Bazley's bounds for two particles on a sphere, with inverse-quartic repulsion

Two spin-½ fermions on the surface of a sphere in ℝ³ have H = −½(∇₁² + ∇₂²) + V, with V = 2/r⁴ along the chord r, for unit radius. E is the lowest level of symmetry ³Dᵉ, whose states are functions of r times x₁y₁ − x₂y₂.

Bounds are rounded outwards (lower ones down, upper ones up). Gaps come from the printed numbers.

Write the state as f(r) times the free state with orbital momenta 0 and 2. On f, H = 3 + K + V, and means ⟨…⟩ have the weight r³(4 − r²) on [0, 2]. Here Krᵏ = ¼k(k + 6) rᵏ − k(k + 2) rᵏ⁻², so Kr² = −8 + 4r². ⟨Krᵏ⟩ = 0 gives ⟨r²⟩ = 2, ⟨r⁴⟩ = 24/5, ⟨r⁶⟩ = 64/5 and ⟨r⁸⟩ = 256/7.

K has eigenfunctions f₀ = 1 and f₁ = 1 − (1/2)r², at 0 and 4, and ⟨f₁²⟩ = ⟨1 − r² + (1/4)r⁴⟩ = 1 − 2 + 6/5 = 1/5. If P projects on the first n, Schwarz's inequality gives Bazley's V ≥ P(PV⁻¹P)⁻¹P. K plus this smaller operator is an n × n matrix with all other levels untouched, so its levels are lower bounds. V⁻¹ = r⁴/2 needs
⟨f₀|r⁴|f₀⟩ = ⟨r⁴⟩ = 24/5
⟨f₀|r⁴|f₁⟩ = ⟨r⁴ − (1/2)r⁶⟩ = 24/5 − 32/5 = −8/5
⟨f₁|r⁴|f₁⟩ = ⟨r⁴ − r⁶ + (1/4)r⁸⟩ = 24/5 − 64/5 + 64/7 = 8/7.
Normalized, V⁻¹ ≈ [[2.400, −1.789], [−1.789, 2.857]], which is inverted before rounding.
n = 1 gives the level 2/(24/5) ≈ 0.417 < 4, so E − 3 ≥ 0.416.
For n = 2, inverting and adding K gives [[0.781, 0.489], [0.489, 4.656]], with lowest eigenvalue 2.7185 − √(1.9375² + 0.489²) ≈ 0.720 < 10, so E − 3 ≥ 0.720.

Against the weight's r³, ⟨r⁻⁴⟩ diverges, so first-order theory gives no upper bound. Here are the bounds on E − 3, with gaps relative to V's shift of this level, about 0.925.
n | lower | below the final upper bound
1 | 0.416 | 55%
2 | 0.720 | 22%
4 | 0.903 | 2.4%
8 | 0.92497 | 0.033%
16 | 0.925237 | 0.0040%
32 | 0.92527371 | 1.7×10⁻⁵%
The last step divides the gap by 0.0040/(1.7×10⁻⁵) ≈ 235. Inner projections and Rayleigh–Ritz on 24 powers of r, odd ones included and the trial ones starting at r (0.26 s), give 0.9252738613 ≤ E − 3 ≤ 0.9252738627. Altogether 3.9252738613 ≤ E ≤ 3.9252738627.